Density-matrix conditions for a 10-site piece of the triangular lattice in the Hubbard model

The sites, with one orbital each, lie on a triangular grid:

   1   2   3
     4       5
       6   7   8
 9  10

The 12 nearest-neighbour bonds are 1–2–3, 6–7–8, 9–10, 1–4, 2–4, 3–5, 4–6, 5–7, 5–8 and 6–10. The Hamiltonian is H = −t Σ hᵢⱼ + U Σ nᵢ↑nᵢ↓, where hᵢⱼ = Σσ (c†ᵢσ cⱼσ + h.c.) hops along a bond. Here t = −1 and U = 12, so energies are in units of |t|.

We bound E₀, the lowest energy of this finite lattice model with eight electrons and any spin, by minimizing ⟨H⟩ under conditions that every two-electron density matrix obeys. The dual solutions are verified in interval arithmetic.

Bounds are rounded outwards (lower ones down, upper ones up). Gaps, gains and their percentages come from the printed numbers.

The one-electron levels are −2.143, −1.680, −1 (three times), 0, 0.707, 1.503, 2 and 2.613, so eight free electrons leave an open shell, with four in the three orbitals at −1. The best determinant found, with Sᶻ = 1, gives E₀ ≤ −5.043 and a Lanczos vector of spin 1 over 44,100 determinants gives E₀ ≤ −5.973, a correlation energy of 0.930.

Averaged over spin rotations and the symmetry (1↔8, 2↔5, 4↔7), the one- and two-electron density matrices have 1391 distinct entries, which fix ⟨H⟩ and are tied by ⟨Σnᵢ⟩ = 8 and ⟨c†c(Σnᵢ − 8)⟩ = 0. Condition D asks for ⟨A†A⟩ ≥ 0 for every combination A of products cc, which gives blocks of 55 singlet and 45 triplet pairs. Alone, it lets all 28 electron pairs take the ground state of two electrons with the one-body terms divided by 7. That energy is at least −0.5507 for a singlet and −0.5462 for a triplet, so E₀ ≥ 28×(−0.5507) = −15.4196. This puts 5.87 electrons in one orbital.

Q does the same for c†c†, and G for c†c less a constant, with 100 charge and 100 spin operators. T1 and T2 ask for ⟨A†A + AA†⟩ ≥ 0 with A made of ccc or of c†cc, in which three-electron terms cancel. Here their terms lie on at most two sites or on one of the 15 connected triples. Symmetry splits the blocks further.

conditions | largest block | seconds | E₀ ≥ | gap/correlation energy
DQ | 34 | 1.2 | −9.454 | 374%
DG | 58 | 2.0 | −7.600 | 175%
DQG | 58 | 2.3 | −7.317 | 145%
DQG + T1 | 67 | 3.4 | −6.932 | 103%
DQG + T2 terms within a bond | 58 | 3.5 | −7.027 | 113%
DQG + T2 terms on any two sites | 160 | 4.9 | −6.615 | 69%
DQG + T1 + T2 | 208 | 9.8 | −6.427 | 49%

The optima found violate the missing conditions by these lowest eigenvalues, for A with a unit vector of coefficients over distinct products of spin orbitals.

optimum | Q (singlet, triplet) | G (charge, spin) | T1 (spin ½, 3/2) | T2 (spin ½, 3/2)
D | −2.8, −2.8 | −9.4, −18 | −2.3, −1.5 | −9.9, −9.5
DQ | imposed | −0.43, −0.50 | −0.10, −0.041 | −0.52, −0.49
DG | −0.081, ≥ 0 | imposed | −0.094, ≥ 0 | −0.11, −0.048
DQG | imposed | imposed | −0.061, ≥ 0 | −0.084, −0.039
DQG + T1 | imposed | imposed | imposed | −0.064, −0.038

A most violated T2 operator at the DQG optimum has 5%, 75% and 20% of its weight on one, two and three sites. Of the 0.890 that T1 and T2 gain together, T1 alone brings 43% and T2 within bonds 33%. Taking one block out of DQG lowers its unrounded bound by 5.089 for D's singlets, 0.487 for G's spin block, 0.283 for Q's singlets, 0.073 for G's charge block and 0.047 for D's triplets, and by under 0.001 for Q's triplets. Some of the uncertified optimal moments compare with the symmetry-averaged trial state's as follows.

moment | DQ | DQG | all five | trial state
⟨n₁⟩ | 0.819 | 0.825 | 0.805 | 0.769
⟨n₂⟩ | 0.803 | 0.777 | 0.763 | 0.738
⟨n₃⟩ | 0.772 | 0.799 | 0.813 | 0.840
⟨n₄⟩ | 0.808 | 0.787 | 0.754 | 0.726
⟨n₆⟩ | 0.767 | 0.756 | 0.757 | 0.793
⟨n₁↑n₁↓⟩ | 0.002 | 0.003 | 0.004 | 0.002
⟨n₂↑n₂↓⟩ | 0.003 | 0.007 | 0.013 | 0.011
⟨n₃↑n₃↓⟩ | 0.003 | 0.006 | 0.011 | 0.011
⟨n₄↑n₄↓⟩ | 0.002 | 0.006 | 0.011 | 0.011
⟨n₆↑n₆↓⟩ | 0.003 | 0.009 | 0.016 | 0.016
⟨h₁₂⟩ | −0.725 | −0.621 | −0.571 | −0.548
⟨h₁₄⟩ | −0.768 | −0.594 | −0.571 | −0.592
⟨h₂₃⟩ | −1.008 | −0.766 | −0.723 | −0.631
⟨h₂₄⟩ | −0.501 | −0.556 | −0.612 | −0.618
⟨h₄₆⟩ | −0.853 | −0.701 | −0.712 | −0.631
⟨S₁·S₂⟩ | −0.240 | −0.102 | −0.051 | 0.043
⟨S₁·S₄⟩ | −0.303 | −0.087 | −0.057 | −0.004
⟨S₂·S₃⟩ | −0.575 | −0.252 | −0.248 | −0.259
⟨S₂·S₄⟩ | −0.072 | −0.030 | −0.054 | −0.012
natural occupation 3 | 1.491 | 1.215 | 1.230 | 1.295
natural occupation 4 | 1.231 | 1.092 | 1.046 | 0.996
natural occupation 5 | 0.913 | 0.970 | 0.960 | 0.980
natural occupation 6 | 0.165 | 0.500 | 0.561 | 0.663

As the electron number N varies, the first three rungs give these lower bounds.

N | best determinant | trial spin | E₀ ≤ | DQ | DG | DQG | last gap/correlation energy
4 | −5.822 | 0 | −6.259 | −6.869 | −6.380 | −6.363 | 24%
5 | −6.822 | 1/2 | −7.079 | −7.937 | −7.282 | −7.254 | 68%
6 | −6.822 | 1 | −7.149 | −8.718 | −7.848 | −7.781 | 193%
7 | −6.115 | 3/2 | −6.930 | −9.264 | −7.977 | −7.816 | 109%
8 | −5.043 | 1 | −5.973 | −9.454 | −7.600 | −7.317 | 145%
9 | −3.359 | 1/2 | −4.368 | −8.913 | −6.382 | −6.075 | 169%
10 | −1.658 | 0 | −2.341 | −6.191 | −3.128 | −3.016 | 99%